Raising a lower bound a few operators at a time: 4 electrons in 4 orbitals of the cation B1=[C+]N1 with its B–C bond stretched to 2.30 Å

The cation CHBN⁺ (SMILES B1=[C+]N1), with its B–C bond stretched from 1.48 to 2.30 Å. Bond lengths in Å: C–N 1.23. We keep 4 electrons in 4 localized RHF/6-31G orbitals, and freeze the other 14. Filled in the mean field: 1 = σ(C–N), 2 = sp(C). Empty: 3 = p(C), 4 = σ*(C–N).

Let a_p and b_p remove an up and a down electron from orbital p, and E_pq = a_p†a_q + b_p†b_q. Then H = Σ h_pq E_pq + ½ Σ (pq|rs) (E_pq E_rs − δ_qr E_ps) is defined by these rounded integrals, with h_pq = h_qp and (pq|rs) = (qp|rs) = (rs|pq). Any others are set to zero. That can drop small repulsion integrals, apart from their mean field, which we add to h. With that and the rounding, this H is only a model of the active space. Energies are in millihartree.
h11 = −3268, h22 = −2422, h33 = −2243, h44 = −1723, h12 = −124, h13 = 10, h14 = −116, h23 = 6, h24 = −50, h34 = −9
(11|11) = 851, (11|22) = 439, (11|33) = 526, (11|44) = 735, (22|22) = 674, (22|33) = 564, (22|44) = 494, (33|33) = 592, (33|44) = 540, (44|44) = 700
(12|12) = 10, (13|13) = 26, (14|14) = 157, (23|23) = 95, (24|24) = 45, (34|34) = 38
(11|12) = −16, (11|13) = −3, (11|14) = −61, (11|23) = −3, (11|24) = 69, (11|34) = −4, (22|13) = −4, (22|14) = 92, (22|24) = −62, (22|34) = −3, (33|12) = 14, (33|13) = −4, (33|14) = 76, (33|24) = 4, (33|34) = −3, (44|12) = −13, (44|13) = −2, (44|14) = −29, (44|24) = 39
(12|14) = 26, (12|24) = 7, (13|14) = −2, (13|23) = 29, (13|34) = 25, (14|24) = −25, (23|34) = 30

E₀ is the lowest energy of this finite-basis H for N↑ = 2 up and N↓ = 2 down electrons. Write u_p = a_p†a_p and d_p = b_p†b_p for the occupations. ⟨H⟩ is linear in the moments, the expectation values of normal-ordered products, which make up the reduced density matrices (RDMs). As H is real, we can take the state to be real, so that a product and its adjoint have the same moment. We also average every state over exchanging up and down, so that ⟨d1⟩ = ⟨u1⟩ and so on. Minimizing ⟨H⟩ over all values of the moments that meet a chosen set of necessary conditions is a semidefinite program, and gives a lower bound (the variational 2-RDM method, or bootstrap).

The N-representability conditions that we impose are:
- Sum rules: ⟨(N↑ − 2)X⟩ = ⟨(N↓ − 2)X⟩ = 0, where X is 1, a_p†a_q or b_p†b_q.
- Box bounds: a product of occupations has a moment between 0 and 1, and any other moment is within ±0.5.
- ⟨A†A⟩ ≥ 0 for each single operator A that is a product of one or two creators or annihilators.
- The square O†O has ⟨O†O⟩ ≥ 0 for every real combination O of the operators in a chosen basis, so that their moment matrix ⟨A†B⟩ is positive semidefinite. It has a block for each way of changing N↑ and N↓, up to exchanging them: a†a (with b†b and 1), a†b, aa, ba, a†a†, a†b†, a and a†. Complete blocks give the P (pair), Q (hole pair) and G (particle–hole) conditions.

This H is small enough to diagonalize, so we do that first. To make a trial state, we take the main kets of the exact lowest state, and optimize and round their amplitudes. This trial state, which we don't normalize, gives an upper bound. In its kets, pq creates the singlet pair a_p†b_q† + a_q†b_p†, and pp creates a_p†b_p†.
ψ = 200|11 22⟩ − 30|11 33⟩ − 10|22 44⟩ − 4|11 44⟩ − 3|12 44⟩ − 2|22 33⟩ + 2|33 44⟩ + |11 24⟩ + |12 33⟩
Its energy is U ≈ −8143.783, and its correlation energy, counted from its first ket, is 25. The orbitals hold 1.99, 1.95, 0.04 and 0.01 electrons, each rounded separately. By the gap we mean U minus the lower bound, and by a gain or loss a rise or fall of the lower bound. We also solve with complete blocks beforehand, and use that bound and E₀ to judge our progress and decide when to stop.

We start with the operators that act only within orbitals {1, 4}:
Block a†a: 1, u1, a1†a4, a4†a1, u4, d1, b1†b4, b4†b1, d4
Block a†b: a1†b1, a1†b4, a4†b1, a4†b4
Block aa: a4a1
Block ba: b1a1, b4a1, b1a4, b4a4
Block a†a†: a1†a4†
Block a†b†: a1†b1†, a1†b4†, a4†b1†, a4†b4†
Block a: a1, a4
Block a†: a1†, a4†
The bound is then −10137.

At each step we look for single operators or small groups that would rule out the current minimizer, and shortlist them, mainly by cheap estimates that use ψ. We try each candidate by solving again, and keep the one that raises the bound most per operator. Those that we show or work through are picked afterwards: the winner, and a sample that favours large gains and violations. Choices are made before rounding, and ties or very near ties are broken arbitrarily. Gains, losses and computed bounds follow from the rounded gaps, so a very small gain or loss shows as zero. Moments, matrix entries, weights and other diagnostics are each rounded from unrounded values, so they can disagree in the last digits, or show as zero when small. Numbers are computed in floating point unless they are called proved. Proved bounds are rounded outwards, and the windows between them come from the printed numbers, as do percentages. By the minimizer we mean the optimal moments, taken near their analytic centre if they aren't unique.

The dual solution is a certificate: it writes ⟨H⟩ as the bound plus nonnegative terms, such as weighted squares. A term's slack is its value in ψ, so the slacks add up to the gap and show where the bound, or ψ, falls short. In a tight certificate, an operator's square can therefore have a large weight only if the operator nearly annihilates ψ. A certificate's split into squares isn't unique, so squares that we quote in different places can come from different splits. In tables, O combines the new operators, and perhaps some already in the basis, so that its square has a negative average at the minimizer.

Step 1. The gap is 1993. We try 52 candidates, and show 7.
Slack in each block or other part of the certificate, leaving out any that rounds to zero: box bounds 1981, single operators 11, ba 1.
Terms with most slack, taking at most one from each block: 380(0.5 − ⟨a1†a2⟩) has 190; 330(0.5 − ⟨d2a2†a4⟩) has 163.
The off-diagonal moments that lower the minimizer's energy most, relative to ψ, are ⟨a1†a2⟩ = 0.5 (0.00 in ψ; coefficient −496 in ⟨H⟩, counting every term with this moment), ⟨d2a1†a4⟩ = −0.50 (0.00 in ψ; coefficient 368 in ⟨H⟩) and ⟨u2a1†a4⟩ = −0.50 (0.00 in ψ; coefficient 340 in ⟨H⟩).
add | O | ⟨O†O⟩ | in ψ | gain
a1†a2 | a1†a2 − a1†a4 | −1.0 | 0.01 | 518
a1†a3 | a1†a3 − a1†a4 | −1.0 | <0.01 | 20
a2†a1 | a2†a1 + b1†b4 | −1.0 | 0.03 | 532
a2†a4 | a2†a4 − b1†b4 | −1.0 | <0.01 | 434
u3 | a1†a4 − u3 | −1.0 | 0.02 | 100
a2†b1 | a1†b1 + a2†b1 | −1.0 | 0.02 | 253
a2†b1† | a1†b4† + a2†b1† | −1.0 | <0.01 | 228
We keep a2†a1, which moves an electron from σ(C–N) to sp(C). Since a2†a1 puts an electron into the nearly full sp(C), it nearly annihilates ψ, and its square averages to only 0.023 there. The new certificate has a2†a1 in the square of a1†a4 + 0.53 a2†a1 + 0.3 u1 − 0.26 + …, with weight 1647, and its cross terms with a2†a1 supply −444 of the coefficient −496 of ⟨a1†a2⟩ in ⟨H⟩.

Step 2. The gap is 1461. We try 50 candidates, and show 10.
Slack by part: box bounds 1399, single operators 4, a†a 57, ba 1.
Terms with most slack: 400(0.5 − ⟨d2a2†a4⟩) has 198; 190(0.5 + ⟨a2†b3†b2a3⟩) has 95.
(a) The minimizer has ⟨a1†b4†b2a4⟩ = 0.5 (0.00 in ψ; coefficient −100 in ⟨H⟩), ⟨u4⟩ = 0.00, ⟨u1u4⟩ = 0 and ⟨u2u4⟩ = 0.00. For O = a2†a4 − b1†b4,
⟨O†O⟩ = [⟨u4⟩ − ⟨u2u4⟩] + [⟨u4⟩ − ⟨u1u4⟩] − 2⟨a1†b4†b2a4⟩ = 0.00 + 0.00 − 1.00 = −1.00, against less than 0.01 in ψ.
Adding a2†a4 would constrain ⟨d1a2†a4⟩, ⟨a1†b4†b2a4⟩, ⟨a1†b2†b4a4⟩ and ⟨d4a2†a4⟩, whose box-bound terms have slack 63 + 50 + 49 + 2 = 164. It gains 409.
(b) The minimizer has ⟨a3†a4⟩ = 0.5 (0.00 in ψ; coefficient −36 in ⟨H⟩), ⟨u3⟩ = 0.10, ⟨u1u3⟩ = 0.10 and ⟨u1a3†a4⟩ = 0. For O = a1†a3 − a1†a4,
⟨O†O⟩ = [⟨u3⟩ − ⟨u1u3⟩] + [⟨u4⟩ − ⟨u1u4⟩] − 2[⟨a3†a4⟩ − ⟨u1a3†a4⟩] = 0.00 + 0.00 − 1.00 = −1.00, against less than 0.01 in ψ.
Adding a1†a3 would constrain ⟨a3†a4⟩, ⟨a1†b3†b1a4⟩, ⟨a1†b1†b4a3⟩, ⟨d4a1†a3⟩ and ⟨u4a1†a3⟩, whose box-bound terms have slack 26 + 4 + 4 + 3 + 2 = 39. It gains 20. The new minimizer satisfies this square mainly by moving ⟨u1a3†a4⟩ from 0 to 0.5.
(c) The minimizer has ⟨d1a2†a4⟩ = −0.5 (0.00 in ψ; coefficient 276 in ⟨H⟩), ⟨u1⟩ = 1.00, ⟨u2⟩ = 0.90, ⟨u1d2⟩ = 0.90, ⟨u1d4⟩ = 0.00 and ⟨a2†a4⟩ = 0. For O = a2†b1† + a4†b1†,
⟨O†O⟩ = [1 − ⟨u1⟩ − ⟨u2⟩ + ⟨u1d2⟩] + [1 − ⟨u1⟩ − ⟨u4⟩ + ⟨u1d4⟩] + 2[⟨d1a2†a4⟩ − ⟨a2†a4⟩] = 0.00 + 0.00 − 1.00 = −1.00, against less than 0.01 in ψ.
Adding a2†b1† would constrain ⟨d1a2†a4⟩ and ⟨a1†b2†b4a4⟩, whose box-bound terms have slack 63 + 49 = 112. It gains 171.
Gains from other candidates: a1†a3 and b1†b3 → 46; u3 → 99; b1†b3 → 20; b2†b3 → 17; b2†b4 → 355; a1†b2 → 178; b3a3 → 108.
We keep a2†a4, which moves an electron from σ*(C–N) to sp(C). Since a2†a4 takes an electron from the nearly empty σ*(C–N), it nearly annihilates ψ, and its square averages to only 0.0007 there. The new certificate has a2†a4 in the square of a2†a4 + 0.44 u4 − 0.11 a2†a1 − 0.67 + …, with weight 600, and its cross terms with a2†a4 supply 136 of the coefficient 340 of ⟨u2a1†a4⟩ in ⟨H⟩.

Step 3. The gap is 1052. We try 50 candidates.
Slack by part: box bounds 1034, single operators 4, a†a 14.
Off the diagonal, the energy is lowered most by ⟨d2a1†a4⟩ = −0.50 (0.00 in ψ; coefficient 368 in ⟨H⟩), ⟨d2a2†a4⟩ = 0.50 (0.00 in ψ; coefficient −248 in ⟨H⟩) and ⟨a2†b3†b2a3⟩ = −0.5 (0.00 in ψ; coefficient 190 in ⟨H⟩).
As a check, we then solve for each operator not yet in block a†a, with these gains: a1†a2 → 3; a1†a3 → 20; u2 → 33; a2†a3 → 22; a3†a1 → 15; a3†a2 → 18; u3 → 33; a3†a4 → 51; a4†a2 → 3; a4†a3 → 48; b1†b2 → 27; b1†b3 → 20; b2†b1 → 24; d2 → 192; b2†b3 → 18; b2†b4 → 59; b3†b1 → 15; b3†b2 → 17; d3 → 192; b3†b4 → 45; b4†b2 → 56; b4†b3 → 48.
And for each not yet in block ba: b2a1 → 3; b3a1 → 14; b1a2 → 3; b2a2 → 59; b3a2 → 0; b4a2 → 1; b1a3 → 14; b2a3 → 0; b3a3 → 110; b4a3 → 14; b2a4 → 1; b3a4 → 14.
The best of these is also the best of our candidates. We keep d2, which counts the down electrons in sp(C).

Step 4. The gap is 860. We try 51 candidates, and show 8.
Terms with most slack: 190(0.5 + ⟨a2†b3†b2a3⟩) has 95; 190(0.5 + ⟨a2†b2†b3a3⟩) has 67; 120(0.5 + ⟨a2†b3†b4a3⟩) has 60.
(a) The minimizer has ⟨a1†b4†b3a3⟩ = −0.5 (0.00 in ψ; coefficient 100 in ⟨H⟩), ⟨u1d4⟩ = 0.00 and ⟨u3d3⟩ = 0. For O = b4a1 + b3a3,
⟨O†O⟩ = ⟨u1d4⟩ + ⟨u3d3⟩ + 2⟨a1†b4†b3a3⟩ = 0.00 + 0.00 − 1.00 = −1.00, against 0.02 in ψ.
Adding b3a3 would constrain ⟨a1†b4†b3a3⟩, ⟨a3†b3†b4a4⟩ and ⟨a1†b1†b3a3⟩, whose box-bound terms have slack 50 + 38 + 25 = 113. It gains 111.
(b) The minimizer has ⟨a2†a3⟩ = −0.5 (0.00 in ψ; coefficient 24 in ⟨H⟩) and ⟨d1a2†a3⟩ = 0.5 (0.00 in ψ; coefficient −12 in ⟨H⟩). For A = a1†b2†, B = a1†b3† and C = a3†b3†,
⟨A†A⟩ = 1 − ⟨u1⟩ − ⟨u2⟩ + ⟨u1d2⟩ = 0.00
⟨A†B⟩ = −⟨a2†a3⟩ + ⟨d1a2†a3⟩ = 1, ⟨B†B⟩ = 1 − ⟨u1⟩ − ⟨u3⟩ + ⟨u1d3⟩ = 0.00
⟨A†C⟩ = ⟨a1†b2†b3a3⟩ = −0.5, ⟨B†C⟩ = −⟨a1†a3⟩ + ⟨d3a1†a3⟩ = 0.5, ⟨C†C⟩ = 1 − 2⟨u3⟩ + ⟨u3d3⟩ = 0.98
So O = A − B + 0.5C has ⟨O†O⟩ = −2.8, against 0.24 in ψ.
Adding a1†b2†, a1†b3† and a3†b3† would constrain ⟨a1†b2†b3a3⟩, ⟨a1†b4†b3a3⟩, ⟨a3†b3†b4a4⟩, ⟨a3†a4⟩ and 7 more, whose box-bound terms have slack 57 + 50 + 38 + 26 + 43 = 214. They gain 146, and separately they gain 0, 6 and 76.
(c) The minimizer has ⟨a1†b3†b1a3⟩ = −0.5 (0.00 in ψ; coefficient 52 in ⟨H⟩), ⟨u1⟩ = 1.00, ⟨u3⟩ = 0.01 and ⟨u1d1⟩ = 1.00. For O = a1†b1 − a3†b3,
⟨O†O⟩ = [⟨u1⟩ − ⟨u1d1⟩] + [⟨u3⟩ − ⟨u3d3⟩] + 2⟨a1†b3†b1a3⟩ = 0.00 + 0.01 − 1.00 = −0.99, against less than 0.01 in ψ.
Adding a3†b3 would constrain ⟨a1†b3†b4a3⟩, ⟨a3†b4†b3a4⟩ and ⟨a1†b3†b1a3⟩, whose box-bound terms have slack 50 + 38 + 26 = 114. It gains 114.
Gains from other candidates: a1†a3 → 20; b1†b3 → 20; b3†b1 → 15; b4a3 → 14; a3†b3† → 76.
We keep a3†b3, which flips the spin in p(C).

Step 5. The gap is 746. We try 52 candidates, and show 10.
Off the diagonal, the energy is lowered most by ⟨a2†b3†b2a3⟩ = −0.5 (0.00 in ψ; coefficient 190 in ⟨H⟩), ⟨a2†b2†b3a3⟩ = −0.5 (−0.15 in ψ; coefficient 190 in ⟨H⟩), ⟨a2†b3†b4a3⟩ = −0.5 (0.00 in ψ; coefficient 120 in ⟨H⟩) and ⟨a2†b4†b3a3⟩ = −0.5 (0.00 in ψ; coefficient 120 in ⟨H⟩).
The minimizer has ⟨a2†b4†b2a4⟩ = −0.5 (0.00 in ψ; coefficient 90 in ⟨H⟩), ⟨u4⟩ = 0.00 and ⟨u2u4⟩ = 0. For O = a2†a4 + b2†b4,
⟨O†O⟩ = 2[⟨u4⟩ − ⟨u2u4⟩] + 2⟨a2†b4†b2a4⟩ = 0.00 − 1.00 = −1.00, against less than 0.01 in ψ.
Adding b2†b4 would constrain ⟨a2†b4†b2a4⟩ and ⟨a1†b2†b4a2⟩, whose box-bound terms have slack 45 + 14 = 59. It gains 59.
Other candidates:
add | O | ⟨O†O⟩ | in ψ | gain
a1†a3 | a1†a3 + 0.7 d1 − 0.7 d2 | −1.4 | 0.01 | 20
b1†b2 | a2†a4 + b1†b2 | −1.0 | <0.01 | 27
b1†b3 | b1†b3 + 0.7 u1 − 0.7 d2 | −1.4 | 0.01 | 20
a1†b2, a1†b3, a3†b4 | a1†b3 + 0.9 a1†b2 − 0.4 a3†b4 | −2.2 | <0.01 | 140
a2†b2 | a1†b1 − a2†b2 | −1.0 | <0.01 | 159
a4†b2 | a3†b3 − 0.4 a4†b2 | −0.23 | 0.16 | 47
b3a3 | b4a1 + b3a3 | −1.0 | 0.02 | 111
b3a4 | b1a4 + b3a4 | −1.0 | <0.01 | 14
a3†b3† | a1†b4† + a4†b1† + 0.7 a3†b3† | −0.92 | 0.48 | 75
We keep a2†b2, which flips the spin in sp(C).

Step 6. The gap is 587. We try 50 candidates, and show 6.
Slack by part: box bounds 566, single operators 8, a†a 13.
Terms with most slack: 190(0.5 + ⟨a2†b2†b3a3⟩) has 67; 120(0.5 + ⟨a2†b3†b4a3⟩) has 60; 120(0.5 + ⟨a2†b4†b3a3⟩) has 60.
The minimizer has ⟨a3†a4⟩ = 0.5 (0.00 in ψ; coefficient −36 in ⟨H⟩), ⟨u3⟩ = 0.06, ⟨u4⟩ = 0.00, ⟨u1u3⟩ = 0.05, ⟨u1u4⟩ = 0.00 and ⟨u1a3†a4⟩ = 0. For O = a1†a3 − a1†a4,
⟨O†O⟩ = [⟨u3⟩ − ⟨u1u3⟩] + [⟨u4⟩ − ⟨u1u4⟩] − 2[⟨a3†a4⟩ − ⟨u1a3†a4⟩] = 0.01 + 0.00 − 1.00 = −0.99, against less than 0.01 in ψ.
Adding a1†a3 would constrain ⟨a3†a4⟩, ⟨a1†b3†b1a4⟩, ⟨a1†b1†b4a3⟩, ⟨d4a1†a3⟩ and 3 more, whose box-bound terms have slack 26 + 4 + 4 + 3 + 4 = 41. It gains 20. The new minimizer satisfies this square mainly by moving ⟨u1a3†a4⟩ from 0 to 0.5.
Other candidates:
add | O | ⟨O†O⟩ | in ψ | gain
b1†b3 | a1†a4 − b1†b3 | −1.0 | <0.01 | 20
a2†b4 | a2†b4 − 0.9 a3†b3 | −0.85 | 0.001 | 64
b2a2, b3a3 | b3a3 + b4a4 + 0.6 b2a2 | −1.9 | 0.18 | 248
a2†b2†, a3†b3† | a1†b1† + a2†b2† + 0.6 a3†b3† | −1.9 | 0.19 | 221
a3 | a3 − a4 | −0.94 | 0.026 | 33
We keep b2a2 and b3a3. To see why b3a3 and b2a2 go together, note that b3a3|11 33⟩ = b2a2|11 22⟩. These kets have amplitudes −30 and 200 in ψ, so they cancel in b3a3 + 0.15 b2a2. Its square averages to 0.00015 in ψ, against 0.022 for b3a3 alone. The new certificate has b2a2 in the square of b3a3 + 0.47 b4a4 + 0.29 b2a2 + 0.09 b1a1 + …, with weight 333, and its cross terms with b2a2 supply all of the coefficient 190 of ⟨a2†b2†b3a3⟩ in ⟨H⟩.

Step 7. The gap is 339. We try 51 candidates, and show 9.
Slack by part: box bounds 317, single operators 1, a†a 14, ba 7.
Terms with most slack: 120(0.5 + ⟨a2†b3†b4a3⟩) has 60; 120(0.5 + ⟨a2†b4†b3a3⟩) has 60.
(a) The minimizer has ⟨a1†b2†b3a3⟩ = −0.5 (−0.01 in ψ; coefficient 116 in ⟨H⟩), ⟨u1d2⟩ = 0.95 and ⟨u3d3⟩ = 0.05. For O = b3a3 + 0.4 b1a2,
⟨O†O⟩ = ⟨u3d3⟩ + 0.16⟨u1d2⟩ + 0.8⟨a1†b2†b3a3⟩ = 0.05 + 0.15 − 0.40 = −0.20, against 0.17 in ψ.
Adding b1a2 would constrain ⟨a1†b2†b3a3⟩, whose box-bound term has slack 57. It gains 60.
(b) The minimizer has ⟨a2†b3†b4a3⟩ = −0.5 (0.00 in ψ; coefficient 120 in ⟨H⟩), ⟨u3⟩ = 0.05, ⟨u4⟩ = 0.00 and ⟨u2d4⟩ = 0.00. For O = a2†b4 − a3†b3,
⟨O†O⟩ = [⟨u4⟩ − ⟨u2d4⟩] + [⟨u3⟩ − ⟨u3d3⟩] + 2⟨a2†b3†b4a3⟩ = 0.00 + 0.00 − 1.00 = −1.00, against less than 0.01 in ψ.
Adding a2†b4 would constrain ⟨a2†b3†b4a3⟩, whose box-bound term has slack 60. It gains 69.
Gains from other candidates: a1†a3 → 20; b2†b3 → 18; b2a1 → 60; b4a2 → 60; b2a4 → 60; a1†b2† and a1†b3† → 26; a3 → 33.
We keep a2†b4, which moves an electron from σ*(C–N) to sp(C) and flips its spin. The new certificate has a2†b4 in the square of a2†b4 + 0.32 a2†b2 + 0.25 a1†b4 − 0.19 a3†b3 + …, with weight 318, and its cross terms with a2†b4 supply all of the coefficient 120 of ⟨a2†b3†b4a3⟩ in ⟨H⟩.

Step 8. The gap is 269.8. We try 51 candidates, and show 9.
Off the diagonal, the energy is lowered most by ⟨a2†b4†b3a3⟩ = −0.5 (0.00 in ψ; coefficient 120 in ⟨H⟩), ⟨a1†b3†b2a3⟩ = −0.5 (0.00 in ψ; coefficient 116 in ⟨H⟩) and ⟨a1†b2†b3a3⟩ = −0.5 (−0.01 in ψ; coefficient 116 in ⟨H⟩).
The minimizer has ⟨a1†b2†b3a3⟩ = −0.5 (−0.01 in ψ; coefficient 116 in ⟨H⟩), ⟨u1d2⟩ = 0.97 and ⟨u3d3⟩ = 0.03. For O = b3a3 + 0.4 b1a2,
⟨O†O⟩ = ⟨u3d3⟩ + 0.16⟨u1d2⟩ + 0.8⟨a1†b2†b3a3⟩ = 0.03 + 0.16 − 0.40 = −0.21, against 0.17 in ψ.
Adding b1a2 would constrain ⟨a1†b2†b3a3⟩, whose box-bound term has slack 57. It gains 54.4.
Other candidates:
add | O | ⟨O†O⟩ | in ψ | gain
a1†a3 | a1†a3 − 0.7 a1†a4 − 0.7 b1†b4 | −1.4 | <0.01 | 19.6
b1†b3 | b1†b3 − 0.7 a1†a4 − 0.7 b1†b4 | −1.4 | <0.01 | 19.6
a1†b2 | a1†b2 − a3†b3 | −1.0 | <0.01 | 58.9
b4a2 | b4a2 + b3a3 | −1.0 | 0.02 | 62.4
b2a4 | b3a3 + b2a4 | −1.0 | 0.02 | 62.4
b3a4 | b1a4 + b3a4 | −1.0 | <0.01 | 13.4
a1†b2†, a1†b3† | a1†b2† − a1†b3† | −2.0 | <0.01 | 18.1
a3 | a3 − a4 | −1.0 | 0.03 | 33.2
We keep b4a2, which takes a pair from sp(C) and σ*(C–N).

Step 9. The gap is 207.4. We try 51 candidates, and show 8.
(a) The minimizer has ⟨a3†a4⟩ = 0.5 (0.00 in ψ; coefficient −36 in ⟨H⟩), ⟨a1†b3†b1a4⟩ = 0.5 (0.00 in ψ; coefficient −8 in ⟨H⟩), ⟨u3⟩ = 0.03, ⟨u4⟩ = 0.01, ⟨u1u3⟩ = 0.02, ⟨u1u4⟩ = 0.00, ⟨u1a3†a4⟩ = 0 and ⟨a1†b4†b1a4⟩ = 0. For O = b1†b3 − 0.7 a1†a4 − 0.7 b1†b4,
⟨O†O⟩ = [⟨u3⟩ − ⟨u1u3⟩] + 0.98[⟨u4⟩ − ⟨u1u4⟩] − 1.4⟨a1†b3†b1a4⟩ − 1.4[⟨a3†a4⟩ − ⟨u1a3†a4⟩] + 0.98⟨a1†b4†b1a4⟩ = 0.01 + 0.01 − 0.70 − 0.70 + 0.00 = −1.38, against less than 0.01 in ψ.
Adding b1†b3 would constrain ⟨a3†a4⟩, ⟨a1†b3†b1a4⟩, ⟨a1†b1†b4a3⟩, ⟨d4a1†a3⟩ and 3 more, whose box-bound terms have slack 26 + 4 + 4 + 3 + 5 = 42. It gains 19.6.
(b) The minimizer has ⟨a1†b3†b2a3⟩ = −0.5 (0.00 in ψ; coefficient 116 in ⟨H⟩), ⟨u2⟩ = 0.97, ⟨u1d2⟩ = 0.97 and ⟨u3d3⟩ = 0.03. For O = a1†b2 − a3†b3,
⟨O†O⟩ = [⟨u2⟩ − ⟨u1d2⟩] + [⟨u3⟩ − ⟨u3d3⟩] + 2⟨a1†b3†b2a3⟩ = 0.00 + 0.00 − 1.00 = −1.00, against less than 0.01 in ψ.
Adding a1†b2 would constrain ⟨a1†b3†b2a3⟩, whose box-bound term has slack 58. It gains 58.7.
(c) The minimizer has ⟨a1†b2†b3a3⟩ = −0.5 (−0.01 in ψ; coefficient 116 in ⟨H⟩). For O = b3a3 + 0.4 b2a1,
⟨O†O⟩ = ⟨u3d3⟩ + 0.16⟨u1d2⟩ + 0.8⟨a1†b2†b3a3⟩ = 0.03 + 0.16 − 0.40 = −0.21, against 0.17 in ψ.
Adding b2a1 would constrain ⟨a1†b2†b3a3⟩, whose box-bound term has slack 57. It gains 52.4.
Gains from other candidates: a1†a3 → 19.5; a3†a1 → 13.9; a2†b1 → 57.7; a3†b1† → 6.0; a3 → 33.1.
We keep a1†b2, which moves an electron from sp(C) to σ(C–N) and flips its spin.

Step 10. The gap is 148.7. We try 51 candidates, and show 9.
Terms with most slack: 116(0.5 + ⟨a1†b2†b3a3⟩) has 57; 51(0.5 − ⟨a3†a4⟩) has 26.
Off the diagonal, the energy is lowered most by ⟨a1†b2†b3a3⟩ = −0.5 (−0.01 in ψ; coefficient 116 in ⟨H⟩), ⟨a3†a4⟩ = 0.5 (0.00 in ψ; coefficient −36 in ⟨H⟩) and ⟨a2†a3⟩ = −0.5 (0.00 in ψ; coefficient 24 in ⟨H⟩).
add | O | ⟨O†O⟩ | in ψ | gain
a1†a3 | a1†a3 − 0.7 a1†a4 − 0.7 b1†b4 | −1.4 | <0.01 | 19.7
a3†a4 | a2†a4 − a3†a4 | −1.0 | <0.01 | 49.0
a4†a3 | a4†a3 − 0.7 u4 + 0.7 d4 | −1.4 | 0.02 | 46.5
b1†b3 | b1†b3 − 0.7 a1†a4 − 0.7 b1†b4 | −1.4 | <0.01 | 19.7
b4†b3 | b4†b3 + 0.7 u4 − 0.7 d4 | −1.4 | 0.02 | 46.5
b2a1 | b3a3 + 0.4 b2a1 | −0.22 | 0.17 | 52.8
b1a3 | b4a1 − b1a3 | −1.0 | 0.02 | 13.9
a1†a3† | a1†a3† + a1†a4† | −1.0 | <0.01 | 2.0
a3 | a3 − a4 | −1.0 | 0.03 | 33.2
We keep b2a1, which takes a pair from σ(C–N) and sp(C).

Step 11. The gap is 95.9. We try 50 candidates, and show 7.
Slack by part: box bounds 82, a†a 4, a†b 1, ba 9.
Off the diagonal, the energy is lowered most by ⟨a3†a4⟩ = 0.5 (0.00 in ψ; coefficient −36 in ⟨H⟩), ⟨a1†b2†b3a3⟩ = −0.11 (−0.01 in ψ; coefficient 116 in ⟨H⟩) and ⟨a2†a3⟩ = −0.5 (0.00 in ψ; coefficient 24 in ⟨H⟩).
add | O | ⟨O†O⟩ | in ψ | gain
a3†a2 | d1 − 0.8 a3†a2 − 1 | −1.0 | 0.63 | 16.5
a3†a4 | a2†a4 − a3†a4 | −1.0 | <0.01 | 48.7
a4†a3 | a4†a3 − 0.7 u4 + 0.7 d4 | −1.4 | 0.02 | 46.1
b1†b3 | b1†b3 − 0.7 a1†a4 − 0.7 b1†b4 | −1.4 | <0.01 | 19.6
a4†b3 | a4†b3 − a4†b4 | −2.0 | 0.02 | 18.3
b4a3 | b4a1 + b4a3 | −1.0 | <0.01 | 16.7
a3 | a3 − a4 | −1.0 | 0.03 | 33.0
We keep a3†a4, which moves an electron from σ*(C–N) to p(C).

Steps 12 to 22, showing only what we keep:
step | gap | add | O | ⟨O†O⟩ | in ψ | gain
12 | 47.2 | a1†b3 | a1†b2 + a1†b3 | −2.0 | <0.01 | 17.7
13 | 29.48 | a4†b3 | a1†b1 + a4†b3 | −1.0 | 0.02 | 10.29
14 | 19.19 | b1a2 | b3a3 + 0.2 b2a2 + 0.1 b2a1 + 0.1 b1a2 | −0.010 | 0.020 | 3.93
15 | 15.26 | a2†b1 | a1†b2 − a2†b1 | −1.0 | 0.03 | 3.76
16 | 11.50 | a3†a1 | d4 + 0.4 a3†a1 | −0.24 | 0.16 | 2.74
17 | 8.76 | a2†b3, a3†b2 | a2†b2 + a2†b3 − 0.2 a3†b2 | −0.080 | 0.0027 | 3.23
18 | 5.53 | a2†b2†, a3†b3† | a1†b1† + a2†b2† + 0.2 a3†b3† | −0.020 | 0.0064 | 2.19
19 | 3.34 | a1†b2† | a2†b2† + 0.9 a1†b2† + 0.2 a3†b3† | −0.0041 | 0.0021 | 1.26
20 | 2.079 | a2†b1† | a2†b2† + 0.6 a1†b2† + 0.6 a2†b1† + 0.17 a3†b3† | −0.0015 | 0.00023 | 0.320
21 | 1.759 | b4†b2 | a1†a4 − 0.8 a2†a4 + 0.07 b4†b1 + 0.04 a3†a1 − 0.03 b4†b2 + 0.01 d2 | −0.00032 | 0.0017 | 0.201
22 | 1.558 | b1†b2 | b1†b2 − b1†b4 − 0.2 a2†a1 − 0.06 a4†a1 | −0.0012 | 0.0030 | 0.126

With 25 operators added, the bound is −8145.215 and the gap is 1.432. We stop here to keep the program small.

Gains from completing one block: a†a → 0.350; a†b → 0.151; aa → 0.027; ba → 0.128; a†a† → 0.027; a†b† → 0.152.
Completing every block, which gives all of P, Q and G, would leave a gap of 1.033. Adding the T1 and T2 conditions as well, ⟨O†O + OO†⟩ ≥ 0 for every cubic O, would leave 0.123.

To see which of the first 18 choices still matter, we take each out of the final basis in turn:
operators | gain when added | loss if removed now
a2†a1 | 532 | 0.228
a2†a4 | 409 | 2.28
d2 | 192 | 0.880
a3†b3 | 114 | 327
a2†b2 | 159 | 147.5
b2a2, b3a3 | 248 | 47.2
a2†b4 | 69 | 61.5
b4a2 | 62.4 | 11.10
a1†b2 | 58.7 | 11.33
b2a1 | 52.8 | 0.188
a3†a4 | 48.7 | 4.05
a1†b3 | 17.7 | 6.09
a4†b3 | 10.29 | 7.59
b1a2 | 3.93 | 0.209
a2†b1 | 3.76 | 0.567
a3†a1 | 2.74 | 0.076
a2†b3, a3†b2 | 3.23 | 0.058
a2†b2†, a3†b3† | 2.19 | 3.31

A cheaper search takes the candidate with the highest score per operator at each step, without trying the others. Let −v be the lowest eigenvalue that the candidate's block would have at the minimizer, and s the average in ψ of that eigenvector's square. From the same start, each score picks up to 13 operators, and stops sooner if it finds no candidate that fits. These are its picks, and the gap after each:
By the violation v: a4†b3 → 1973; a1†a2 → 1455; a1†a3 → 1437; b2†b3 → 1367; b2†b4 → 1023; u3 → 737; a3†b3 → 623; a2†b2 → 460; b3a3 → 348; b2†b1 → 309; a3†a4 → 246.8; a2†b4 → 186.4; b2a2 → 69.8.
By the relative violation v/(v + s): a1†a2† → 1857; a4a3 → 1853; a1†a3† → 1845; a3†b4 → 1833; a1†b3† → 1831; a2†b3† → 1775; a3†b2† → 1622; a3†b1† → 1596; a2†b4† → 1494; b4a2 → 1201; b3a2 → 1165; a1†b2 → 1003; a1†a2 → 897.
By their product v²/(v + s): a4†b3 → 1973; a2†a3 → 1955; a2†a1 → 1423; b2†b4 → 1065; u3 → 832; b4†b3 → 742; a2†b2† → 684; a3†b3 → 571; b3a3 → 469; a2†b2 → 333; b1†b3 → 262.2; a1†b2† → 219.9; b4a2 → 155.7.
The search above left 29.48 after 13 operators.

The sum-of-squares certificate for the conditions that we chose, rounded to rational numbers and verified in exact arithmetic, proves E₀ ≥ −8145.215. These are some of its main squares:
weight | operator | slack
1254 | b4a4 − 0.09 b4a1 + 0.07 b4a2 + 0.06 b1a4 + … | 0.09
594 | a1†b1† + 0.13 a2†b2† − 0.06 a1†b2† − 0.06 a2†b1† + … | 0.06
457 | b1†b4 − 0.75 u4 + 0.73 a1†a4 + 0.67 d4 + … | 0.33
442 | a2†b2† + 0.41 a1†b2† + 0.41 a2†b1† + 0.16 a3†b3† + … | 0.05
330 | d1 + 0.58 u4 − 0.41 a1†a4 − 0.94 + … | 0.14
103 | b3a3 + 0.78 b1a4 + 0.56 b4a2 − 0.48 b4a1 + … | 0.10
Note that a2†b2†|11 33⟩ = a3†b3†|11 22⟩. These kets have amplitudes −30 and 200 in ψ, so they cancel in a2†b2† + 0.15 a3†b3†. Its square averages to 0.00042 in ψ, against 0.022 for a2†b2† alone.

With the trial state, we have proved −8145.215 ≤ E₀ ≤ −8143.782, a window of 1.433, or 5.7% of ψ's correlation energy. Our earlier diagonalization gave E₀ ≈ −8143.906, so the lower bound is off by 1.309 and the upper by 0.124.